A few dressed operators in place of all of T1 and T2: 10 electrons in 8 orbitals of fluorosilane with its Si–H3, Si–H4 and Si–H5 bonds stretched to 3.20 Å

Fluorosilane (FH₃Si, SMILES F[SiH3]), with its Si–H3, Si–H4 and Si–H5 bonds stretched from 1.45 to 3.20 Å. Its heavy atoms lie along y. We keep 10 electrons in 8 localized RHF/cc-pVDZ orbitals, and freeze the other 16. Filled in the mean field: 1 = p(F), 2 = p′(F), 3 = s(Si), 4 = σ(H3–Si–H4), 5 = σ(H3–Si–H5). Empty: 6 = s(H3) + s(H4) + s(H5), 7 = pz(Si), 8 = σ*(Si–H5).

H = Σ h_pq E_pq + ½ Σ (pq|rs)(E_pq E_rs − δ_qr E_ps), where E_pq = a_p†a_q + b_p†b_q, and a and b annihilate up and down electrons. Our bounds are for this finite model, defined by these rounded integrals, with h_pq = h_qp, (pq|rs) = (qp|rs) = (rs|pq) and all others zero. Repulsion integrals under 15 were replaced by their mean field. All energies are in millihartree.
h11 = −4155, h22 = −4155, h33 = −2760, h44 = −1894, h55 = −1894, h66 = −1803, h77 = −2434, h88 = −2434, h14 = 22, h15 = −30, h17 = −116, h18 = −301, h23 = −1, h24 = −31, h25 = −22, h27 = 301, h28 = −116, h34 = 4, h35 = 4, h36 = 226, h46 = 1, h47 = −265, h48 = −35, h56 = 1, h57 = −33, h58 = 265, h67 = −1, h68 = 1
(11|11) = 839, (11|22) = 758, (11|33) = 249, (11|44) = 156, (11|55) = 157, (11|66) = 145, (11|77) = 272, (11|88) = 279, (22|22) = 839, (22|33) = 249, (22|44) = 157, (22|55) = 156, (22|66) = 145, (22|77) = 279, (22|88) = 272, (33|33) = 411, (33|44) = 205, (33|55) = 205, (33|66) = 188, (33|77) = 333, (33|88) = 332, (44|44) = 280, (44|55) = 172, (44|66) = 246, (44|77) = 225, (44|88) = 191, (55|55) = 280, (55|66) = 246, (55|77) = 191, (55|88) = 225, (66|66) = 284, (66|77) = 201, (66|88) = 201, (77|77) = 320, (77|88) = 282, (88|88) = 320
(12|12) = 40, (18|18) = 27, (27|27) = 27, (34|34) = 23, (35|35) = 23, (36|36) = 18, (37|37) = 61, (38|38) = 61, (45|45) = 52, (46|46) = 123, (47|47) = 51, (48|48) = 16, (56|56) = 123, (57|57) = 16, (58|58) = 51, (67|67) = 44, (68|68) = 44, (78|78) = 19
(11|17) = 42, (11|18) = 110, (11|27) = −96, (11|28) = 37, (11|36) = −26, (11|47) = 44, (11|58) = −45, (22|17) = 37, (22|18) = 96, (22|27) = −110, (22|28) = 43, (22|36) = −26, (22|47) = 45, (22|58) = −44, (33|36) = −56, (33|47) = 66, (33|48) = 17, (33|57) = 17, (33|58) = −66, (44|34) = −17, (44|35) = 18, (44|46) = −55, (44|47) = −37, (44|56) = 57, (44|67) = 23, (44|68) = 40, (55|34) = 17, (55|35) = −18, (55|46) = 54, (55|56) = −59, (55|58) = 38, (55|67) = −22, (55|68) = −41, (66|36) = 18, (66|47) = −38, (66|58) = 38, (77|36) = −33, (77|47) = 41, (77|56) = 25, (77|58) = −45, (88|36) = −33, (88|47) = 45, (88|56) = −25, (88|58) = −41
(18|27) = −21, (34|37) = 28, (34|45) = 19, (34|46) = 33, (34|67) = −24, (35|38) = −28, (35|45) = 18, (35|56) = 33, (35|68) = 24, (36|47) = −23, (36|58) = 23, (45|46) = 57, (45|48) = 21, (45|56) = 54, (45|57) = −21, (45|67) = −39, (45|68) = 22, (45|78) = −16, (46|47) = 18, (46|48) = 32, (46|57) = −32, (46|58) = 17, (46|67) = −67, (46|68) = −17, (46|78) = −25, (47|56) = −32, (47|58) = −23, (47|68) = −20, (48|56) = 18, (48|67) = −20, (56|57) = −18, (56|58) = −33, (56|67) = −17, (56|68) = 67, (57|67) = 20, (58|68) = −20

Can we bound the energy E of the lowest singlet to within 1.5 with a few well-chosen sums of cubic operators? The variational 2-RDM (two-electron reduced density matrix) lower bound, or bootstrap, is a semidefinite program. Its unknowns are the one- and two-body moments (expectation values), and it minimizes ⟨H⟩ under conditions that the true state meets. The moments that it finds, the minimizer, need not be those of any state. They can be taken real, and averaged over spin rotations. We start with the sum rules ⟨N⟩ = 10, ⟨E_pq N⟩ = 10⟨E_pq⟩ and ⟨S²⟩ = 0, and with ⟨O†O⟩ ≥ 0 for every O that removes two electrons (the P condition), adds two (Q) or moves one (G). The three-index conditions T1 and T2 are large, so we impose them only on a few chosen operators, such as eigenvectors of their matrices at the current minimizer. Each can give a separate inequality, or a row of a small matrix, which covers their combinations too. At each step we try further conditions, shortlist them by their results, and from that list keep the cheapest that meets the target, or else the cheapest that gains at least half as much as the best.

For orbital 1, say, α1 = a1†a1, β1 = b1†b1, α1′ = 1 − α1, n1 = E11, m1 = 2 − n1, S1 is its spin, and z1 projects on zero occupation. A configuration lists the number of electrons in each orbital. The upper bound comes from a trial state, here the lowest singlet eigenvector, at −17721.50. Its main configurations, with their weights rounded down, are 22222000 39.2%, 22202200 8.9%, 22220200 8.2%, 22211110 6.1%, 22211101 3.8%, 22220101 3.7%. Numbers are computed in floating point unless they are called proved. Proved bounds are rounded outwards. Unproved energies and gains can be off by 1 in their last digit, as we round them so that they add up. Working uses the printed numbers, an expectation value given without working uses the unrounded moments, and a 0 may be a small number rounded.

Step 1. P, Q and G give −17753.79, which leaves a gap of 32.29. We show a few of the moments, rounded, in units of 10⁻³. We mostly pick ones that differ a lot from the trial state's, or that a test below depends on.
moment | meaning | trial state | minimizer
m3 | holes in s(Si) | 36 | 142
z3 | s(Si) empty | 14 | 64
m3n7 | holes in s(Si) times electrons in pz(Si) | 37 | 220
m3n8 | holes in s(Si) times electrons in σ*(Si–H5) | 35 | 212
E64 | an electron from σ(H3–Si–H4) to orbital 6 | 1 | 4
E73² | a pair from s(Si) to pz(Si) | −124 | −277
E83E35 | electrons from s(Si) to σ*(Si–H5) and from σ(H3–Si–H5) to s(Si) | −4 | 24
Against the trial state, the minimizer changes the terms of H that move no electrons by +36.9. Among the others, it saves most on moving an electron from σ(H3–Si–H4) to orbital 6 (−16.2), then a pair from s(Si) to pz(Si) (−9.4), then a pair from s(Si) to σ*(Si–H5) (−8.8).

Erdahl's T1 condition is ⟨O†O + OO†⟩ ≥ 0 for any sum O of products of three annihilators. The three-body terms cancel. T2 is like T1, but for products of a creator followed by two annihilators.
We count one eigenvector for each spin multiplet, and mark the quartets with a star. T1's lowest eigenvalues are −76, −75, −65, −63, −50, −49, −42, −39, −37, −36, −30, −30, −27*, −27*. T2's lowest eigenvalues are −110, −106, −102, −96, −90, −82, −72, −70*, −69, −68, −66, −65, −63*, −63. The lowest eigenvector of T2 begins 0.28 a8†b6a6 − 0.26 a4†b6a6 − 0.19 a6†a6b4 − 0.19 b6†b6b4 + 0.18 a6†a6b5. These terms carry 25% of its weight, and on their own give ⟨O†O + OO†⟩ = 66, so the small terms are what makes it negative.

To find the numbered tests, we scan thousands of simple three-index inequalities at the minimizer, and pick a few that it breaks, favouring short ones with a large estimated gain.

T2′ extends T2 by letting each of its two squares add its own single annihilators, on any of the same orbitals, to O.
(1) This tests the amplitude for moving an electron from σ(H3–Si–H5) to σ*(Si–H5) with the T2′ operators u = b3†a3b8, v = α3′a5 and w = β3′a5, writing (u,v) for ⟨u†v + vu†⟩.
(u,u) = ⟨α3β3′β8 + α3′β3β8′⟩ = ⟨α3′ − α3′β3′ − α3′β8 + β3′β8⟩ = 71 − 64 − 57 + 49 = −1, which is already impossible
(v,v) = ⟨α3′α5 + α3′α5′⟩ = ⟨α3′⟩ = 71
(w,w) = ⟨β3′α5 + β3′α5′⟩ = ⟨β3′⟩ = 71
(u,v) = ⟨−a3†b8†b3a5⟩ = −7
(u,w) = ⟨a3†b8†b3a5⟩ = 7
(v,w) = ⟨α3′β3′⟩ = 64
For O = 2u + v − w, (O,O) = 4(−1) + 71 + 71 + 4(−7) − 4(7) − 2(64) = −46, which is impossible. The trial state gives 26.3. Mixing in 46/72.3 ≈ 64% of the trial state would repair it, so alone it can close at most that much of the gap.

Three sets in braces give the orbitals for each of O's three factors. Eigenvectors halfway to the trial state are taken at the mean of its moments and the minimizer's. Hastings's perturbative operators are [T, a_p] for empty p and [T†, a_p] for filled p, where T = ½ Σ (pi|qj) E_pi E_qj/(ε_i + ε_j − ε_p − ε_q), over filled i, j and empty p, q, has the double excitations of first-order perturbation theory, and ε is the diagonal of the Fock matrix.
A condition's cost is its number of Lagrange multipliers: one for an equation or inequality, and r(r + 1)/2 for each spin block with r rows, which makes 6304 for P, Q and G. Its gain is the rise in the bound when we add it and solve again.
To search for good orbitals for a type of condition, we estimate the gains of many choices, solve with up to three of the most promising, and list the best. Other candidates may just take the orbitals of a numbered test. In all we solve with 13 conditions, and list 12.
condition | cost | gain
lowest T1 eigenvector | 1 | 4.07
(1) alone | 1 | 0.34
12 lowest T1 eigenvectors as separate inequalities | 12 | 9.59
12 lowest T2 eigenvectors as separate inequalities | 12 | 7.59
12 lowest T2 eigenvectors halfway to the trial state as one matrix | 51 | 10.96
12 lowest T2 eigenvectors as one matrix | 67 | 9.20
12 lowest T1 eigenvectors as one matrix | 78 | 11.94
24 lowest T1 eigenvectors as one matrix | 181 | 14.15
24 lowest T2 eigenvectors as one matrix | 205 | 11.06
T2′ on the commutators [H, a_p] | 300 | 3.11
T2′ on the perturbative operators | 300 | 0.00
T2 on {3,5}†{3,5,8}{3,6,8} | 484 | 1.76
We keep the 12 lowest T1 eigenvectors as separate inequalities, and the gap falls to 22.70.

Step 2.
moment | meaning | trial state | minimizer
m5 | holes in σ(H3–Si–H5) | 666 | 746
n6 | electrons in orbital 6 | 794 | 887
m3n7 | holes in s(Si) times electrons in pz(Si) | 37 | 127
m3n8 | holes in s(Si) times electrons in σ*(Si–H5) | 35 | 131
E64 | an electron from σ(H3–Si–H4) to orbital 6 | 1 | −2

T1's lowest eigenvalues are −45, −36, −34, −31, −30, −28, −22, −21, −20, −18*, −17*, −17, −15, −14*. T2's lowest eigenvalues are −58, −57, −54, −50, −49, −46*, −46, −43, −43*, −40, −38, −37, −36, −36*. The lowest eigenvector of T2 begins 0.20 b8†b7b6 − 0.17 a8†a6b5 − 0.17 b8†b8b6 + 0.16 a8†a7b4 − 0.16 a7†b6a5. These terms carry 15% of its weight, and on their own give ⟨O†O + OO†⟩ = 24.

(2) This tests the amplitude for moving two electrons from σ(H3–Si–H4) and pz(Si) to σ(H3–Si–H5) and σ*(Si–H5) with the T1 operators u = b3a4a7, v = b3a5a8 and w = b3a5a7.
(u,u) = ⟨β3α4α7 + β3′α4′α7′⟩ = ⟨α7 + β3′α4′ − β3′α7 − α4′α7⟩ = 169 + 21 − 33 − 124 = 33
(v,v) = ⟨β3α5α8 + β3′α5′α8′⟩ = ⟨α8 + β3′α5′ − β3′α8 − α5′α8⟩ = 177 + 20 − 35 − 127 = 35
(w,w) = ⟨β3α5α7 + β3′α5′α7′⟩ = ⟨α7 + β3′α5′ − β3′α7 − α5′α7⟩ = 169 + 20 − 33 − 101 = 55
(u,v) = ⟨a5†a8†a7a4⟩ = 34
(u,w) = ⟨−a5†a4β3′ + a5†a4α7⟩ = −(−2) + 15 = 17
(v,w) = ⟨a8†a7 − a8†a7β3′ − a8†a7α5′⟩ = 4 − 1 − 20 = −17
For O = 2u − 2v − w, (O,O) = 4(33) + 4(35) + 55 − 8(34) − 4(17) + 4(−17) = −81, which is impossible. The trial state gives 103. So alone it can close at most 81/184 ≈ 44% of the gap.

We solve with 11 conditions, and list 10.
condition | cost | gain
lowest T2 eigenvector | 1 | 1.38
(2) alone | 1 | 0.11
12 lowest T1 eigenvectors as separate inequalities | 12 | 2.92
12 lowest T2 eigenvectors as separate inequalities | 12 | 2.31
24 lowest T1 eigenvectors as separate inequalities | 24 | 2.92
12 lowest T2 eigenvectors halfway to the trial state as one matrix | 46 | 4.09
12 lowest T1 eigenvectors as one matrix | 58 | 4.05
12 lowest T2 eigenvectors as one matrix | 58 | 3.08
12 lowest T1 eigenvectors in one matrix with those kept | 256 | 7.21
T2 on {3,5,6}†{3}{3,4,5,6,8} | 456 | 1.07
We keep the 12 lowest T2 eigenvectors halfway to the trial state as one matrix, and the gap falls to 18.61.

Step 3.
moment | meaning | trial state | minimizer
z3 | s(Si) empty | 14 | 34
S4·S8 | spin correlation of σ(H3–Si–H4) and σ*(Si–H5) | −3 | −41
S5·S7 | spin correlation of σ(H3–Si–H5) and pz(Si) | −6 | −38
E64 | an electron from σ(H3–Si–H4) to orbital 6 | 1 | 7
E35E86 | electrons from σ(H3–Si–H5) to s(Si) and from orbital 6 to σ*(Si–H5) | −9 | −56

T1's lowest eigenvalues are −34, −31, −28, −22, −21, −20*, −20, −20*, −15, −15, −13, −11, −8.8, −7.7. T2's lowest eigenvalues are −48, −44, −40, −39*, −36, −35, −33*, −31, −29, −28, −25, −24, −24*, −24. The lowest eigenvector of T2 begins 0.22 a6†a6b4 − 0.22 a7†b6a6 + 0.19 a6†b4a4 + 0.18 b8†b7b4 − 0.17 a7†a7b4. These terms carry 19% of its weight, and on their own give ⟨O†O + OO†⟩ = 52.

(3) This tests the amplitude for moving two electrons from σ(H3–Si–H5) and orbital 6 to s(Si) and σ*(Si–H5) with the T2 operators u = b3†a3a6, v = b4†a3a7 and w = b5†a3a8.
(u,u) = ⟨α3β3′α6 + α3′β3α6′⟩ = ⟨α3′ − α3′β3′ − α3′α6 + β3′α6⟩ = 36 − 34 − 18 + 16 = 0
(v,v) = ⟨α3β4′α7 + α3′β4α7′⟩ = ⟨α3′ − α3′β4′ − α3′α7 + β4′α7⟩ = 36 − 14 − 24 + 87 = 85
(w,w) = ⟨α3β5′α8 + α3′β5α8′⟩ = ⟨α3′ − α3′β5′ − α3′α8 + β5′α8⟩ = 36 − 16 − 23 + 95 = 92
(u,v) = ⟨−a7†b3†b4a6⟩ = −13
(u,w) = ⟨−a8†b3†b5a6⟩ = 16
(v,w) = ⟨−a8†b4†b5a7⟩ = 19
For O = 5u + v − w, (O,O) = 25(0) + 85 + 92 + 10(−13) − 10(16) − 2(19) = −151, which is impossible. The trial state gives 81.

We solve with 12 conditions, and list 11.
condition | cost | gain
lowest T1 eigenvector | 1 | 0.90
(3) with any coefficients | 6 | 0.12
12 lowest T1 eigenvectors as separate inequalities | 12 | 3.05
12 lowest T2 eigenvectors as separate inequalities | 12 | 1.47
12 lowest T1 eigenvectors as one matrix | 58 | 3.94
12 lowest T2 eigenvectors as one matrix | 58 | 1.84
24 lowest T2 eigenvectors as one matrix | 192 | 2.91
12 lowest T2 eigenvectors in one matrix with those kept | 192 | 2.51
12 lowest T1 eigenvectors in one matrix with those kept | 256 | 6.18
T2′ on the commutators [H, a_p] | 300 | 0.16
T1 on {3,6}{4,7}{5,7,8} | 308 | 1.09
We keep the 12 lowest T1 eigenvectors as one matrix, and the gap falls to 14.67.

Step 4.
moment | meaning | trial state | minimizer
z3 | s(Si) empty | 14 | 29
m4n6 | holes in σ(H3–Si–H4) times electrons in orbital 6 | 937 | 1018
S5·S7 | spin correlation of σ(H3–Si–H5) and pz(Si) | −6 | −47
E64 | an electron from σ(H3–Si–H4) to orbital 6 | 1 | −11
E73E34 | electrons from s(Si) to pz(Si) and from σ(H3–Si–H4) to s(Si) | 4 | −2
Against the trial state, the minimizer changes the terms of H that move no electrons by +20.1. Among the others, it saves most on moving an electron from σ(H3–Si–H4) to orbital 6 (−7.3), then two electrons from σ(H3–Si–H4) and pz(Si) to orbital 6 (−7.0), then an electron from σ(H3–Si–H5) to σ*(Si–H5) (−6.2).

T1's lowest eigenvalues are −32, −24, −23, −19, −17, −15, −14, −13*, −13*, −12, −9.6, −8.2, −7.6, −6.5. T2's lowest eigenvalues are −45, −40, −35, −35, −33*, −31, −30*, −29, −27, −25, −24, −23*, −22, −22. The lowest eigenvector of T2 begins 0.25 b8†b7b4 + 0.20 a8†a7b4 + 0.19 b7†b7b6 + 0.19 a4†b6a6 + 0.17 a4†a8b4. These terms carry 20% of its weight, and on their own give ⟨O†O + OO†⟩ = 43.

(4) This tests the amplitude for moving an electron from σ(H3–Si–H4) to pz(Si) with the T2 operators u = b3†a3b7, v = b3†a3b4 and w = b3†a6b7.
(u,u) = ⟨α3β3′β7 + α3′β3β7′⟩ = ⟨α3′ − α3′β3′ − α3′β7 + β3′β7⟩ = 31 − 29 − 20 + 19 = 1
(v,v) = ⟨α3β3′β4 + α3′β3β4′⟩ = ⟨β3′ − α3′β3′ + α3′β4′ − β3′β4′⟩ = 31 − 29 + 14 − 13 = 3
(w,w) = ⟨β3′α6β7 + β3α6′β7′⟩ = ⟨1 − β3′ − α6 − β7 + β3′α6 + β3′β7 + α6β7⟩ = 1000 − 31 − 419 − 169 + 12 + 19 + 95 = 507
(u,v) = ⟨−b7†b4α3′ + b7†b4β3′⟩ = −4 + 1 = −3
(u,w) = ⟨−a6†a3 + a6†a3β3′ + a6†a3β7⟩ = −(−30) + (−1) + (−5) = 24
(v,w) = ⟨a6†b7†b4a3⟩ = 30
For O = 10u + 8v − w, (O,O) = 100(1) + 64(3) + 507 + 160(−3) − 20(24) − 16(30) = −641, which is impossible. The trial state gives 369.

We solve with 11 conditions, and list 10.
condition | cost | gain
lowest T1 eigenvector | 1 | 0.57
(4) with any coefficients | 6 | 0.24
12 lowest T1 eigenvectors as separate inequalities | 12 | 1.22
12 lowest T2 eigenvectors as separate inequalities | 12 | 0.93
12 lowest T2 eigenvectors as one matrix | 51 | 1.30
12 lowest T2 eigenvectors halfway to the trial state as one matrix | 51 | 2.27
12 lowest T1 eigenvectors as one matrix | 58 | 1.78
12 lowest T2 eigenvectors in one matrix with those kept | 181 | 2.08
T1 on {3}{3,5,7,8}{3,4,6,7,8} | 370 | 0.58
12 lowest T1 eigenvectors in one matrix with those kept | 538 | 3.88
We keep the 12 lowest T2 eigenvectors halfway to the trial state as one matrix, and the gap falls to 12.40.

Step 5. The unit is now 10⁻⁴.
moment | meaning | trial state | minimizer
n6 | electrons in orbital 6 | 7937 | 8450
z3 | s(Si) empty | 141 | 278
S3·S8 | spin correlation of s(Si) and σ*(Si–H5) | −6 | 20
S5·S6 | spin correlation of σ(H3–Si–H5) and orbital 6 | −114 | −302
E65 | an electron from σ(H3–Si–H5) to orbital 6 | −11 | −107

T1's lowest eigenvalues are −166, −158, −153, −142, −126, −97, −88, −78, −71, −55, −48*, −42*, −40, −35. T2's lowest eigenvalues are −234, −212, −205, −193*, −191, −184, −171, −170*, −168*, −166, −158, −154*, −149, −144. The lowest eigenvector of T2 begins 0.33 a5†b8a3 − 0.25 a6†b8a3 + 0.22 b5†b8b3 − 0.18 a4†b8a3 − 0.18 a3†a4b3 − 0.18 b6†b8b3. These terms carry 32% of its weight, and on their own give ⟨O†O + OO†⟩ = 274.

(5) This tests the amplitude for moving an electron from s(Si) to orbital 6 with the T2 operators u = b3†a3b8, v = b3†a3b5 and w = b3†a6b8.
(u,u) = ⟨α3β3′β8 + α3′β3β8′⟩ = ⟨α3′ − α3′β3′ − α3′β8 + β3′β8⟩ = 8
(v,v) = ⟨α3β3′β5 + α3′β3β5′⟩ = ⟨β3′ − α3′β3′ + α3′β5′ − β3′β5′⟩ = 20
(w,w) = ⟨β3′α6β8 + β3α6′β8′⟩ = ⟨1 − β3′ − α6 − β8 + β3′α6 + β3′β8 + α6β8⟩ = 5056
(u,v) = ⟨−b8†b5α3′ + b8†b5β3′⟩ = 15
(u,w) = ⟨−a6†a3 + a6†a3β3′ + a6†a3β8⟩ = 298
(v,w) = ⟨a6†b8†b5a3⟩ = −206
For O = 12u − 8v − w, (O,O) = 144(8) + 64(20) + 5056 − 192(15) − 24(298) + 16(−206) = −5840, which is impossible. The trial state gives 4424. So alone it can close at most 5840/10264 ≈ 57% of the gap.

We solve with 11 conditions, and list 10.
condition | cost | gain
(5) alone | 1 | 0.14
12 lowest T1 eigenvectors as separate inequalities | 12 | 0.86
12 lowest T2 eigenvectors as separate inequalities | 12 | 0.94
12 lowest T2 eigenvectors as one matrix | 46 | 1.25
12 lowest T2 eigenvectors halfway to the trial state as one matrix | 46 | 2.20
12 lowest T1 eigenvectors as one matrix | 58 | 1.46
12 lowest T1 eigenvectors halfway to the trial state as one matrix | 58 | 2.11
T1 on {3}{5,7,8}{4,6,7,8} | 255 | 0.51
12 lowest T2 eigenvectors in one matrix with those kept | 391 | 2.32
12 lowest T1 eigenvectors in one matrix with those kept | 538 | 2.89
We keep the 12 lowest T2 eigenvectors halfway to the trial state as one matrix, and the gap falls to 10.20.

Step 6.
moment | meaning | trial state | minimizer
S4·S6 | spin correlation of σ(H3–Si–H4) and orbital 6 | −107 | −344
S4·S8 | spin correlation of σ(H3–Si–H4) and σ*(Si–H5) | −35 | −172
S5·S7 | spin correlation of σ(H3–Si–H5) and pz(Si) | −56 | −261
E64 | an electron from σ(H3–Si–H4) to orbital 6 | 14 | 20
E65 | an electron from σ(H3–Si–H5) to orbital 6 | −11 | 69

T1's lowest eigenvalues are −148, −129, −117, −105, −93, −81, −76*, −73*, −73, −49, −47, −30, −24, −14. T2's lowest eigenvalues are −183, −165, −149, −135, −130*, −128, −125, −114, −112*, −107, −104*, −100, −91, −90*. The lowest eigenvector of T2 begins 0.17 a5†b5a3 + 0.17 b4†b7b3 − 0.15 a6†a8b5 − 0.14 a4†b6a6 + 0.14 a8†b6a6. These terms carry 12% of its weight, and on their own give ⟨O†O + OO†⟩ = 296.

condition | cost | gain
lowest T1 eigenvector | 1 | 0.35
lowest T2 eigenvector | 1 | 0.32
12 lowest T1 eigenvectors as separate inequalities | 12 | 0.79
12 lowest T2 eigenvectors as separate inequalities | 12 | 0.56
12 lowest T2 eigenvectors as one matrix | 51 | 0.85
12 lowest T1 eigenvectors as one matrix | 58 | 1.11
T2 on {3,6}†{3}{4,6,7,8} | 172 | 0.01
12 lowest T1 eigenvectors in one matrix with those kept | 538 | 2.00
12 lowest T2 eigenvectors in one matrix with those kept | 700 | 2.12
We keep the 12 lowest T1 eigenvectors as one matrix, and the gap falls to 9.09.

We stop here, at our limit of six steps.

These six additions cost 271, and fall short of the target. Leaving out each addition in turn would lose 0.00, 2.15, 3.31, 2.00, 2.35 and 1.11. For comparison, P, Q and G would leave 7.52 with all of T1 at a cost of 15792, or 2.44 with all of T2′ at a cost of 164856.

For the conditions that we kept, the Lagrange multipliers write H as a constant plus terms with nonnegative expectation values (a sum-of-squares certificate, too long to print). Rounding them and the trial state, checking in exact arithmetic and rounding the result outwards proves −17730.59 ≤ E ≤ −17721.49.
Evaluating the certificate in the trial state shows where the remaining gap is, rounded so as to add up: 0.47 in P, 1.09 in Q, 2.44 in G, 1.11 in step 2's addition, 1.30 in step 3's addition, 0.88 in step 4's addition, 0.85 in step 5's addition and 0.95 in step 6's addition. The other condition has under 0.01.